Delsarte–Yudin bounds for 77 particles on the sphere S² with the exponential repulsion exp(−10r)

N = 77 classical particles lie on the unit sphere in ℝ³, and r is the chord between two. The energy E sums exp(−10r) over all 2926 pairs, and E₀ is its minimum.

Bounds are rounded outwards (lower ones down, upper ones up). Gaps come from the printed bounds, and shares of the gap are rounded so that they add up.

Write exp(−10r) as f(t), with t = x·y = 1 − r²/2. The zonal polynomials of S² are P₁ = t, P₂ = (3t² − 1)/2, P₃ = (5t³ − 3t)/2, P₄ = (35t⁴ − 30t² + 3)/8, P₅ = (63t⁵ − 70t³ + 15t)/8, P₆ = (231t⁶ − 315t⁴ + 105t² − 5)/16, P₇ = (429t⁷ − 693t⁵ + 315t³ − 35t)/16, … By the addition theorem, each structure factor S_k = 1 + (2/77) Σ_pairs P_k(t) is a sum of squares. For h = Σ c_k P_k,
E = 2964.5 c₀ − 38.5 h(1) + Σ_pairs (f − h) + 38.5 Σ_(k≥1) c_k S_k,
so E₀ ≥ 2964.5 c₀ − 38.5 h(1) if h ≤ f and c₁, c₂, … ≥ 0.

Where should h touch f? The uniform moments are ⟨t^j⟩ = 0, 1/3, 0, 1/5, 0, 1/7, 0, 1/9, 0, … If S₁ to S_m vanished, a particle's 76 partners would have Σ t^j = 77⟨t^j⟩ − 1 = −1, 74/3, −1, 72/5, −1, 10, −1, 68/9, −1, … up to j = m. Rule m, the Gauss or Radau quadrature for these sums, puts w partners at each root t of a polynomial. As f's derivatives are nonnegative, its Hermite interpolant there is an h ≤ f. Each has c_k ≥ 0, and proves E₀ ≥ 38.5 Σ w f. The last column is the rule's own 1 + Σ w P_(m+1)(t), which no real configuration can make negative. The table skips some m, and its entries are calculated from the unrounded t and w.
m | polynomial | t (w) | f(t) | lower bound | S_(m+1)
1 | 76t + 1 | −0.013 (76) | 6.575×10⁻⁷ | 0.001 | −37
2 | (t + 1)(225t − 71) | −1 (18.99), 0.316 (57.01) | 2.061×10⁻⁹, 8.294×10⁻⁶ | 0.01 | −40
3 | 219t² + 6t − 71 | −0.583 (37.96), 0.556 (38.04) | 1.870×10⁻⁸, 8.069×10⁻⁵ | 0.11 | −28
4 | (t + 1)(355t² − 130t − 71) | −1 (8.43), −0.300 (38.9), 0.666 (28.67) | 2.061×10⁻⁹, 9.927×10⁻⁸, 0.0002833 | 0.31 | −30
7 | 2135t⁴ + 140t³ − 1770t² − 60t + 171 | −0.864 (13.16), −0.351 (24.68), 0.317 (24.71), 0.832 (13.46) | 4.127×10⁻⁹, 7.246×10⁻⁸, 8.408×10⁻⁶, 0.003050 | 1.58 | −19
11 | 1353t⁶ + 198t⁵ − 1755t⁴ − 180t³ + 555t² + 30t − 25 | −0.934 (6.41), −0.671 (13.5), −0.260 (17.53), 0.205 (17.57), 0.619 (13.71), 0.895 (7.28) | 2.870×10⁻⁹, 1.152×10⁻⁸, 1.278×10⁻⁷, 3.341×10⁻⁶, 0.0001616, 0.01012 | 2.923 | −13
14 | degree 8 | −1 (1.12), −0.895 (6.64), …, 0.387 (13.13), 0.693 (10.18), 0.906 (6.02) | 2.061×10⁻⁹, 3.501×10⁻⁹, …, 1.560×10⁻⁵, 0.0003975, 0.01303 | 3.1822 | −4.3
15 | degree 8 | −0.967 (3.21), −0.831 (7.25), …, 0.403 (12.56), 0.698 (9.91), 0.906 (5.96) | 2.428×10⁻⁹, 4.900×10⁻⁹, …, 1.792×10⁻⁵, 0.0004202, 0.01316 | 3.1906 | 5.1
At m = 16, the rule has a root outside (−1, 1). Rule 15 has S₁₇ = 16, S₁₈ = −4.7, S₁₉ = −5.1, S₂₀ = 2.2, S₂₁ = −1.5.

For an explicit h of degree 7, round the nodes to −0.9, −0.9, −0.4, −0.4, 0.3, 0.3, 0.8, 0.8 (doubled where h is tangent). Calculated unrounded and shown to 5 decimals (or to one digit where that would give 0), f's divided differences are
order 0: 3×10⁻⁹, 3×10⁻⁹, 5×10⁻⁸, 5×10⁻⁸, 0.00001, 0.00001, 0.00179, 0.00179
order 1: 2×10⁻⁸, 1×10⁻⁷, 3×10⁻⁷, 0.00001, 0.00006, 0.00357, 0.02833
order 2: 2×10⁻⁷, 4×10⁻⁷, 0.00001, 0.00007, 0.00702, 0.04952
order 3: 6×10⁻⁷, 0.00001, 0.00008, 0.00579, 0.08501
order 4: 0.00001, 0.00006, 0.00475, 0.06602
order 5: 0.00004, 0.00276, 0.05106
order 6: 0.0016, 0.02841
order 7: 0.01577
h = 3×10⁻⁹ + (2×10⁻⁸)(t + 0.9) + (2×10⁻⁷)(t + 0.9)² + (6×10⁻⁷)(t + 0.9)²(t + 0.4) + 0.00001(t + 0.9)²(t + 0.4)² + 0.00004(t + 0.9)²(t + 0.4)²(t − 0.3) + 0.0016(t + 0.9)²(t + 0.4)²(t − 0.3)² + 0.01577(t + 0.9)²(t + 0.4)²(t − 0.3)²(t − 0.8)
= −0.00013 + 0.00012t + 0.00251t² − 0.00026t³ − 0.01461t⁴ − 0.00717t⁵ + 0.02053t⁶ + 0.01577t⁷
= 0.00072 + 0.00215 P₁ + 0.0031 P₂ + 0.0034 P₃ + 0.00306 P₄ + 0.00232 P₅ + 0.00142 P₆ + 0.00059 P₇.
Here f − h = (t + 0.9)²(t + 0.4)²(t − 0.3)²(t − 0.8)² f⁽⁸⁾(ξ)/40320 ≥ 0, h(1) = 0.01676 and E₀ ≥ 1.4.

Rule 15 violates S₁₈ ≥ 0. Linear programs go further, with h ≤ f proved in interval arithmetic.
degree | k > 15 held at S_k ≈ 0 | nearest shells t (w) with w ≥ 0.01, uncertified | lower bound | next S_k ≤ −0.002 (k ≤ 40) | seconds
18 | 18 | 0.404 (12.5), 0.698 (9.89), 0.906 (5.96) | 3.1910 | S₁₉ = −9.6 | 0.1
19 | 18, 19 | 0.409 (12.2), 0.699 (9.82), 0.906 (5.95) | 3.1924 | S₂₀ = −8.6 | 0.1
20 | 18, 19, 20 | 0.419 (11.51), 0.7 (9.71), 0.906 (5.94) | 3.1940 | S₂₁ = −9.5 | 0.1
21 | 18, 19, 20, 21 | 0.443 (9.26), 0.703 (9.49), 0.907 (5.92) | 3.1961 | S₂₂ = −8.5 | 0.2
40 | 18, 19, 20, 21, 22, 23, 24, 25, 26, 27, 30, 31, 35, 36, 37, 38, 39, 40 | 0.647 (5.34), 0.731 (5.38), 0.907 (5.82) | 3.2043 | – | 0.2

The best of 1000 numerical descents has, numerically, the point group D5, 9 kinds of site and the Delaunay coordinations 5 (×12), 6 (×65), with t from −1 to 0.919. Its verified energy gives 3.2043 ≤ E₀ ≤ 3.2413. Relative to the upper bound, the gap is 100% at degree 1, 100% at 2, 97% at 3, 90% at 4, 51% at 7, 9.8% at 11, 1.8% at 14, 1.6% at 15, 1.6% at 18, 1.5% at 19, 1.5% at 20, 1.4% at 21 and 1.1% at 40.

Of the remaining gap of 0.0370, Σ (f − h) supplies 42.6% (all shares are uncertified, and from unrounded values). Here the trial's pairs are assigned to the relaxed optimum's nearest shell in t, for the first 7 of 17:
r | partners, relaxed | partners, trial | share of gap
0.431 | 5.82 | 5.84 | 40.0%
0.734 | 5.38 | 5.58 | 2.2%
0.840 | 5.34 | 5.32 | 0.3%
1.086 | 9.28 | 9.48 | 0.1%
1.201 | 4.16 | 3.64 | under 0.1%
1.280 | 0.93 | 2.08 | under 0.1%
1.392 | 9.86 | 7.79 | under 0.1%
The S_k supply 57.4%, with 24.9% from those that the next table leaves out. Forbidding P_k at degree 40 adds the last column to the relative gap. A 0 means zero within the solvers' tolerance.
k | c_k | relaxed S_k | trial S_k | share of gap | loss
1 | 0.00703 | 0 | 0 | 0% | 99%
2 | 0.0106 | 0 | 0.00028 | 0.3% | 99%
11 | 0.00276 | 0 | 0.023 | 6.6% | 13%
13 | 0.000843 | 0 | 0.011 | 1.0% | 3.7%
14 | 0.000352 | 0 | 0.098 | 3.6% | 1.0%
15 | 9.48×10⁻⁵ | 0 | 1.6 | 15.9% | 0.12%
16 | 0 | 11 | 9.3 | 0% | 0
17 | 0 | 2.8 | 0.93 | 0% | 0
18 | 4.19×10⁻⁵ | 0 | 1.2 | 5.1% | 0.20%

No slack term can exceed the gap, so a ground state has every r ≥ 0.23 (by interval bounds on the last f − h; the trial's least is 0.404) and S₁ ≤ 0.0370/(38.5c₁) ≤ 0.14, or |Σx| ≤ 3.3.